Temple and Lehmann bounds for a potential that changes its power in the g wave

In the continuum in three dimensions, H = −∇² + V(r) (ħ = 1, mass ½), with V(r) = 0.5√(1 + r). Bound the lowest level E with ℓ = 4, using N-term polynomials in r times r⁵ e^(−0.6r) or in r² times r⁵ e^(−0.03r²) as reduced radial functions. Errors are relative to the kinetic energy.

Bounds are rounded outwards (lower ones down, upper ones up), and Temple's parameter ρ is rounded down. Errors and the gap come from the printed numbers.

Temple's bound, E ≥ ⟨H⟩ − σ²/(ρ − ⟨H⟩) with σ² = ⟨H²⟩ − ⟨H⟩², follows from (H − E)(H − ρ) ≥ 0. It needs a ρ above ⟨H⟩ and no higher than the rest of this sector's spectrum. Interval arithmetic shows V + 20/r² ≥ 2.64782 + 0.064512/sinh²(0.064r) − 1.37068544 sech²(0.064r). That Pöschl–Teller potential, a constant plus α²s(s − 1)/sinh²(αr) − α²b(b + 1) sech²(αr) with α = 0.064, s = 4.5 and b = 17.8, adds −α²(b − s − 2n)² to that constant for n nodes. It therefore has its second level at 2.64782 − (0.064·11.3)² ≈ 2.1248, so take ρ = 2.12. For reference, node counting gives 1.92806802 < E < 1.92806803, with a kinetic energy near 0.353. The tables give the N-term Ritz upper bound, that state's variance and Temple bound, and Lehmann's lower bound. Brackets give errors from the middle of the node count's interval.

For u = r⁵ e^(−0.6r), Hu/u = 6/r − 0.36 + 0.5√(1 + r). ⟨1/r⟩ = 3/25 = 0.12 and ⟨√(1 + r)⟩ ≈ 3.15945175, so ⟨H⟩ ≈ 1.93972588. The square is 36/r² − 4.32/r + 0.3796 + 0.25r + 6√(1 + r)/r − 0.36√(1 + r), so ⟨H²⟩ ≈ 0.576000 − 0.518400 + 0.379600 + 2.291667 + 2.178047 − 1.137403 ≈ 3.769511 and σ² ≈ 0.006975. Temple subtracts 0.006975/0.1803 ≈ 0.03869.
With u normalized and ru added, the matrices of 1, H and H² are S ≈ [[1, 9.16667], [9.16667, 91.6667]], H ≈ [[1.93973, 17.7718], [17.7718, 179.407]] and G ≈ [[3.76951, 34.4859], [34.4859, 351.727]]. From the unrounded entries, Ritz's equation is λ² − 4.11034λ + 4.21038 ≈ 0. Lehmann's bound, the best Temple bound in the span, is the root below ρ of det(G − ρH − λ(H − ρS)), here λ² − 4.69364λ + 5.32335 ≈ 0.
N | Ritz | its σ² | its Temple bound | Lehmann
1 | 1.940 (3.4%) | 0.00698 | 1.901 (7.7%) | 1.901 (7.7%)
2 | 1.9397 (3.3%) | 0.00665 | 1.902 (7.4%) | 1.917 (3.1%)
3 | 1.92947 (0.40%) | 0.000738 | 1.9255 (0.73%) | 1.9267 (0.39%)
4 | 1.92849 (0.12%) | 0.000638 | 1.9251 (0.84%) | 1.9267 (0.39%)
6 | 1.9280871 (0.0054%) | 0.0000188 | 1.927989 (0.022%) | 1.928007 (0.017%)
8 | 1.9280721 (0.0012%) | 8.084×10⁻⁶ | 1.928029 (0.011%) | 1.928046 (0.0062%)
At N = 8 (1.1 s), the Ritz state's innermost 1% of probability carries 60% of σ², and its outermost 1% carries 23%. The node count's ρ = 2.128 would take Lehmann's bound to 1.928057 (0.0031%).

For u = r⁵ e^(−0.03r²), Hu/u = 0.66 − 0.0036r² + 0.5√(1 + r). ⟨r²⟩ = 275/3 ≈ 91.66666667 and ⟨√(1 + r)⟩ ≈ 3.203148187, so ⟨H⟩ ≈ 1.931574093. The square is 0.6856 + 0.25r − 0.004752r² + 0.00001296r⁴ + 0.66√(1 + r) − 0.0036r²√(1 + r), so ⟨H²⟩ ≈ 0.685600000 + 2.339854557 − 0.435600000 + 0.128700000 + 2.114077803 − 1.100356256 ≈ 3.732276104 and σ² ≈ 0.00129763. Temple subtracts 0.00129763/0.188426 ≈ 0.006887.
Adding r²u gives S ≈ [[1, 91.6667], [91.6667, 9930.56]], H ≈ [[1.93157, 177.577], [177.577, 19587.4]] and G ≈ [[3.73228, 344.211], [344.211, 38713.8]]. From the unrounded entries, Ritz's equation is λ² − 4.066796λ + 4.124166 ≈ 0. Lehmann's is λ² − 4.228803λ + 4.434704 ≈ 0.
N | Ritz | its σ² | its Temple bound | Lehmann
1 | 1.9316 (1.0%) | 0.00130 | 1.9246 (0.98%) | 1.9246 (0.98%)
2 | 1.9308 (0.77%) | 0.001175 | 1.9245 (1.0%) | 1.9246 (0.98%)
3 | 1.92843 (0.10%) | 0.000269 | 1.9270 (0.30%) | 1.92751 (0.16%)
4 | 1.92823 (0.046%) | 0.000144 | 1.92747 (0.17%) | 1.92757 (0.14%)
6 | 1.928086 (0.0051%) | 0.0000253 | 1.92795 (0.033%) | 1.92796 (0.031%)
8 | 1.9280712 (0.00090%) | 6.03×10⁻⁶ | 1.928039 (0.0082%) | 1.928040 (0.0079%)
At N = 8 (1.0 s), the Ritz state's innermost 1% of probability carries 49% of σ², and its outermost 1% carries 12%.

With ρ = 2.12, the tables give at best 1.928046 ≤ E ≤ 1.9280712, a gap of 0.0071%.